An electron outside a charged metal sphere

The sphere has radius a = 7 and charge 1, and the electron has ℓ = 8. At height z, with the centrifugal term included, v = 0.25/z − 0.25/(z + 14) − 39.5/(z + 7)² + 1/(z + 7). In atomic units H = −½ d²/dz² + V on the continuum z > 0, with a hard wall at 0 and V = −v. Enclose E, the lowest level.

Bounds are rounded outwards (lower ones down, upper ones up). Gaps and percentages come from the printed numbers.

Near 0, v ≈ 0.25/z − 267/392, and far out v ≈ 1/(z + 7) − 36/(z + 7)² + 171.5/(z + 7)⁴.

The positive function ψ = z (z + 0.11)^(−0.0539) exp(−0.01z) has
  Hψ/ψ = V − 0.00005 + 0.5/z − 0.490539/(z + 0.11) − 0.028402605/(z + 0.11)².
Interval arithmetic shows that this exceeds −0.00687 everywhere, so by Barta's theorem E does too.
Some values, each from the unrounded v:
z | z·v | V | Hψ/ψ
2 | −0.534 | 0.267 | 0.278
8 | −0.712 | 0.0890 | 0.0905
20 | −0.240 | 0.0120 | 0.0125
40 | 0.201 | −0.00502 | −0.00481
60 | 0.415 | −0.00691 | −0.00680
80 | 0.539 | −0.00674 | −0.00667
100 | 0.620 | −0.00620 | −0.00616
200 | 0.798 | −0.00399 | −0.00399
400 | 0.896 | −0.00224 | −0.00227

Temple's E ≥ ⟨H⟩ − variance/(ρ − ⟨H⟩) needs a floor ρ under all but one level. Counting nodes in a staircase below V gives ρ = −0.00516. The trial φ = z (1 − 0.226z)exp(−0.024z) has Hφ = z (0.045364 + 0.000065088z)exp(−0.024z) + (V + 0.25/z)φ, so ⟨H⟩ ≈ 0.000097 − 0.005671 = −0.005574, the first term being kinetic, with variance 3.23e-6. Subtracting 3.23e-6/0.000414 gives E ≥ −0.0134.

Lehmann's and Ritz's bounds from z (1 + (α − 0.25)z)exp(−αz), with a geometric sequence of α chosen afresh in each row. The moments (uncertified) are Ritz's, and the variance is that of the mixture with the highest Temple bound. Gaps are relative to the binding at the best upper bound.
functions | first α | ratio | ⟨z⟩ | ⟨v⟩ | variance | lower | upper | gap/binding | seconds, given the α
1 | 0.024 | – | 106 | 0.00567 | 3.2e-6 | −0.0134 | −0.0055 | 1.3 | 0.007
2 | 0.033 | 1.3 | 99.2 | 0.00602 | 6.6e-7 | −0.00680 | −0.00587 | 0.15 | 0.009
3 | 0.046 | 1.2 | 85.8 | 0.00631 | 2.7e-7 | −0.00638 | −0.00608 | 0.049 | 0.01
5 | 0.06 | 1.2 | 80.1 | 0.00649 | 3.0e-8 | −0.006186 | −0.006165 | 0.0034 | 0.02
8 | 0.06 | 1.2 | 78.3 | 0.00654 | 1.8e-9 | −0.0061797 | −0.0061785 | 1.9e-4 | 0.02
12 | 0.04 | 1.2 | 78.4 | 0.00654 | 6.9e-12 | −0.0061786432 | −0.0061786371 | 9.9e-7 | 0.03

So −0.0061786432 ≤ E ≤ −0.0061786371. Half of the variance comes from z < 20 with one function, and from z < 86 with 12. Relative to the binding energy, the earlier lower bound falls short of the best upper one by 11% (Barta). The state is bound by about 168 meV, 4.1 nm above the wall on average.

Varying a:
a | lower | upper
2.45 | −0.0061731 | −0.0061730
4.9 | −0.0061749 | −0.0061748
7 | −0.0061787 | −0.0061786
9.8 | −0.0061891 | −0.0061890
19.6 | −0.0063421 | −0.0063417